Stacking of close-packed layers, with J₁, J₂, J₃, J₄ and K

An infinite stack of close-packed layers has each layer in position A, B or C, unlike the one below. Let σᵢ = +1 if the step to layer i is A→B, B→C or C→A, and −1 otherwise. The energy is the sum over i of w = −J₁σᵢ₋₁σᵢ − J₂σᵢ₋₂σᵢ − J₃σᵢ₋₃σᵢ − J₄σᵢ₋₄σᵢ − Kσᵢ₋₅σᵢ₋₃σᵢ₋₂σᵢ. Bound the least energy per layer, E₀, over all sequences, for (J₁, J₂, J₃, J₄, K) = (1, 1, 2, −1, −2), (−1, −9, −7, 2, −2) and (2, −1, 2, −2, −2).

Call a layer h if its two neighbours have the same position, and c otherwise. Then σ changes sign exactly at the h layers, so the letters fix every term. A sequence is a walk v → v′ on 16 states, the last four symbols, and w(x) is the cost of appending x. For any function u, u(v′) − u(v) telescopes, so E₀ ≥ min [w + u(v′) − u(v)] over all steps. Any cycle's mean cost is an upper bound, and the best u reaches the minimum mean cycle.

For (1, 1, 2, −1, −2), no step is cheaper than appending c to chcc, so E₀ ≥ −1 − 1 − 2 − 1 − 2 = −7. Howard's policy iteration chooses one step p from each state, at first the cheapest. It keeps the best cycle, reroutes the states that miss it, and solves u(v) = w − (cycle mean) + u(v′) along p. The next round takes the steps of least w + u(v′). The table gives each round's p, after rerouting, and its u.

v | w(c) | w(h) | p₁ | u₁ | p₂ | u₂ | p₃ | u₃ | p₄ | u₄
cccc | −1 | 1 | h | 1/2 | h | 0 | h | 0 | h | 0
ccch | −1 | 1 | c | −2 | h | −8/3 | c | −16/5 | c | −10/3
cchc | 1 | −1 | h | −5/2 | c | −6 | c | −22/5 | h | −14/3
cchh | −3 | 3 | c | −11/2 | c | −16/3 | c | −14/5 | c | −8/3
chcc | −7 | 7 | c | −17/2 | c | −26/3 | c | −38/5 | c | −22/3
chch | 5 | −5 | h | −3 | c | −10/3 | h | −36/5 | h | −6
chhc | −1 | 1 | c | −4 | c | −4 | h | −2 | c | −2
chhh | −1 | 1 | c | 0 | h | −28/3 | h | −28/5 | h | −14/3
hccc | −5 | 5 | c | −3 | c | −10/3 | c | −14/5 | c | −8/3
hcch | 3 | −3 | h | −7 | h | −20/3 | h | −18/5 | h | −10/3
hchc | −3 | 3 | c | −10 | c | −10 | c | −42/5 | c | −8
hchh | 1 | −1 | h | 1/2 | c | −4/3 | h | −22/5 | h | −10/3
hhcc | −3 | 3 | c | −9/2 | c | −14/3 | c | −18/5 | c | −10/3
hhch | 1 | −1 | h | 1 | c | −22/3 | c | −26/5 | c | −14/3
hhhc | 3 | −3 | h | −1/2 | h | −26/3 | h | −6 | h | −16/3
hhhh | −5 | 5 | c | −4 | c | −12 | c | −44/5 | c | −8

Gaps are relative to the full range of the energy per layer, from the minimum to the maximum mean cycle, 22/3.
Round 1: repeating (chhh) = 8H gives E₀ ≤ −3/2. The worst step, hhch → hchc, gives E₀ ≥ 1 − 10 − 1 = −10, a gap of 116%.
Round 2: repeating (hhcccc) = 18R gives E₀ ≤ −5/3. The worst step, hchh → chhh, gives E₀ ≥ −1 − 28/3 + 4/3 = −9, a gap of 100%.
Round 3: repeating (hcccc) = 10H gives E₀ ≤ −11/5. The worst step, cchc → chch, gives E₀ ≥ −1 − 36/5 + 22/5 = −19/5, a gap of 22%.
Round 4: repeating (hchhhhchcccc) = 36R gives E₀ ≤ −7/3. Take u = u₄. Then no excess Δ = w + u(v′) − u(v) + 7/3 is negative:

v | u | Δ(c) | Δ(h)
cccc | 0 | 4/3 | 0
ccch | −10/3 | 0 | 4
cchc | −14/3 | 2/3 | 0
cchh | −8/3 | 0 | 10/3
chcc | −22/3 | 0 | 40/3
chch | −6 | 16/3 | 0
chhc | −2 | 0 | 2/3
chhh | −14/3 | 2/3 | 0
hccc | −8/3 | 0 | 20/3
hcch | −10/3 | 4 | 0
hchc | −8 | 0 | 22/3
hchh | −10/3 | 14/3 | 0
hhcc | −10/3 | 0 | 16/3
hhch | −14/3 | 0 | 8/3
hhhc | −16/3 | 22/3 | 0
hhhh | −8 | 0 | 22/3

Δ vanishes along hhch → hchc → chcc → hccc → cccc → ccch → cchc → chch → hchh → chhh → hhhh → hhhc → hhch, which repeats (cccchchhhhch), the polytype 36R with layers ABCABCBABABACABCABACACACBCABCACBCBCB, so E₀ = (J₄ + 3K)/3 = −7/3. No other cycle ties. A cheapest fault, …(cccchchhhhch) cccchchhhch (cccchchhhhch)…, pays 2/3 on chhh → hhhc. Now vary J₃ alone. As E₀ is concave, certificates at the crossings and limits (not shown) prove the whole table.

a ground state | E₀ | range
(cch) = 6H | (5 + 3J₃)/3 | J₃ ≤ −19/3
(ccch) = 8H | (J₃ − 3)/2 | −19/3 ≤ J₃ ≤ −11/3
(cccch) = 10H | (J₃ − 13)/5 | −11/3 ≤ J₃ ≤ 4/3
(cccchchhhhch) = 36R | −7/3 | 4/3 ≤ J₃ ≤ 8/3
(cccchchhhch) = 22H | (−23 − J₃)/11 | 8/3 ≤ J₃ ≤ 17/5
(c) = 3C | 1 − J₃ | J₃ ≥ 17/5

For (−1, −9, −7, 2, −2), no step is cheaper than appending h to hhcc, so E₀ ≥ −1 − 9 − 7 − 2 − 2 = −21.

v | w(c) | w(h) | p₁ | u₁ | p₂ | u₂
cccc | 17 | −17 | h | −12 | h | −66/5
ccch | −15 | 15 | c | −4 | c | −28/5
cchc | 7 | −7 | h | 2 | h | 0
cchh | −5 | 5 | c | 0 | c | −2/5
chcc | 17 | −17 | h | −8 | h | −46/5
chch | −15 | 15 | c | 0 | c | −12/5
chhc | −1 | 1 | c | −4 | c | −24/5
chhh | 3 | −3 | h | 16 | c | 58/5
hccc | 13 | −13 | h | −8 | h | −46/5
hcch | −11 | 11 | c | 0 | c | −8/5
hchc | 3 | −3 | h | 6 | c | 16/5
hchh | −1 | 1 | c | 4 | c | 18/5
hhcc | 21 | −21 | h | −12 | h | −66/5
hhch | −19 | 19 | c | −4 | c | −32/5
hhhc | 3 | −3 | h | 2 | c | −4/5
hhhh | −1 | 1 | c | 10 | c | 38/5

Gaps are relative to the full range, 132/5.
Round 1: repeating (ch) = 4H gives E₀ ≤ −9. A worst step, chhh → hhhc, gives E₀ ≥ 3 + 2 − 16 = −11, a gap of 7.6%.
Round 2: repeating (hcchc) = 15R gives E₀ ≤ −47/5. Take u = u₂. Then no excess Δ = w + u(v′) − u(v) + 47/5 is negative:

v | u | Δ(c) | Δ(h)
cccc | −66/5 | 132/5 | 0
ccch | −28/5 | 0 | 148/5
cchc | 0 | 36/5 | 0
cchh | −2/5 | 0 | 132/5
chcc | −46/5 | 132/5 | 0
chch | −12/5 | 0 | 152/5
chhc | −24/5 | 0 | 44/5
chhh | 58/5 | 0 | 12/5
hccc | −46/5 | 92/5 | 0
hcch | −8/5 | 0 | 108/5
hchc | 16/5 | 0 | 4/5
hchh | 18/5 | 0 | 92/5
hhcc | −66/5 | 172/5 | 0
hhch | −32/5 | 0 | 192/5
hhhc | −4/5 | 0 | 4/5
hhhh | 38/5 | 0 | 52/5

Δ vanishes along chch → hchc → chcc → hcch → cchc → chch, which repeats (cchch), the polytype 15R with layers ABCACBCABACABCB, so E₀ = (3J₂ + 3J₃ − J₁ − J₄ − K)/5 = −47/5. No other cycle ties. A cheapest fault, …(cchch) ch (cchch)…, pays 4/5 on hchc → chch. Now vary J₄ alone.

a ground state | E₀ | range
(ccch) = 8H | J₄ − 3 | J₄ ≤ −7
(cch) = 6H | (J₄ − 23)/3 | −7 ≤ J₄ ≤ −5/2
(cchch) = 15R | (−45 − J₄)/5 | −5/2 ≤ J₄ ≤ 5/2
(ch) = 4H | −7 − J₄ | J₄ ≥ 5/2

For (2, −1, 2, −2, −2), no step is cheaper than appending c to hhhh, so E₀ ≥ −2 − 1 − 2 − 2 − 2 = −9.

v | w(c) | w(h) | p₁ | u₁ | p₂ | u₂
cccc | 1 | −1 | h | 0 | h | 0
ccch | −5 | 5 | c | −8/5 | c | −2
cchc | 1 | −1 | h | 4/5 | c | 0
cchh | −5 | 5 | c | −22/5 | c | −2
chcc | −7 | 7 | c | −24/5 | c | −4
chch | 3 | −3 | h | −4/5 | h | −2
chhc | 1 | −1 | h | −2 | h | 0
chhh | −5 | 5 | c | −42/5 | c | −6
hccc | −3 | 3 | c | −2/5 | c | 0
hcch | −1 | 1 | c | 12/5 | h | 2
hchc | −3 | 3 | c | −26/5 | c | −4
hchh | −1 | 1 | c | −2/5 | h | −2
hhcc | −3 | 3 | c | −4/5 | c | 0
hhch | −1 | 1 | c | −18/5 | c | −2
hhhc | 5 | −5 | h | −6 | h | −4
hhhh | −9 | 9 | c | −62/5 | c | −10

Gaps are relative to the full range, 12.
Round 1: repeating (hchhchcccc) = 30R gives E₀ ≤ −13/5. The worst step, hchh → chhh, gives E₀ ≥ 1 − 42/5 + 2/5 = −7, a gap of 37%.
Round 2: repeating (hcccc) = 10H gives E₀ ≤ −3. Take u = u₂. Then no excess Δ = w + u(v′) − u(v) + 3 is negative:

v | u | Δ(c) | Δ(h)
cccc | 0 | 4 | 0
ccch | −2 | 0 | 8
cchc | 0 | 0 | 0
cchh | −2 | 0 | 4
chcc | −4 | 0 | 16
chch | −2 | 4 | 0
chhc | 0 | 4 | 0
chhh | −6 | 0 | 4
hccc | 0 | 0 | 4
hcch | 2 | 0 | 0
hchc | −4 | 0 | 8
hchh | −2 | 4 | 0
hhcc | 0 | 0 | 8
hhch | −2 | 0 | 4
hhhc | −4 | 12 | 0
hhhh | −10 | 0 | 12

Δ vanishes along ccch → cchc → chcc → hccc → cccc → ccch, which repeats (cccch), the polytype 10H with layers ABCABCBACB, so E₀ = (J₃ + 3J₄ + 3K − 3J₁ − J₂)/5 = −3. Other cycles, such as (cccchchhhch) = 22H, have no excess either. In all, 12 steps on 11 states lie on such cycles. The largest eigenvalue of their adjacency matrix is the root 1.0956 of x¹¹ − x⁶ − 1, whose logarithm, 0.091, is the residual entropy per layer. Now vary J₄ alone.

a ground state | E₀ | range
(ccch) = 8H | J₄ | J₄ ≤ −9/2
(cccch) = 10H | (3J₄ − 9)/5 | −9/2 ≤ J₄ ≤ −2
(cccchchhhch) = 22H | (5J₄ − 23)/11 | −2 ≤ J₄ ≤ −3/7
(cccchchhch) = 30R | (J₄ − 11)/5 | −3/7 ≤ J₄ ≤ 1/6
(cchh) = 12R | −2 − J₄ | J₄ ≥ 1/6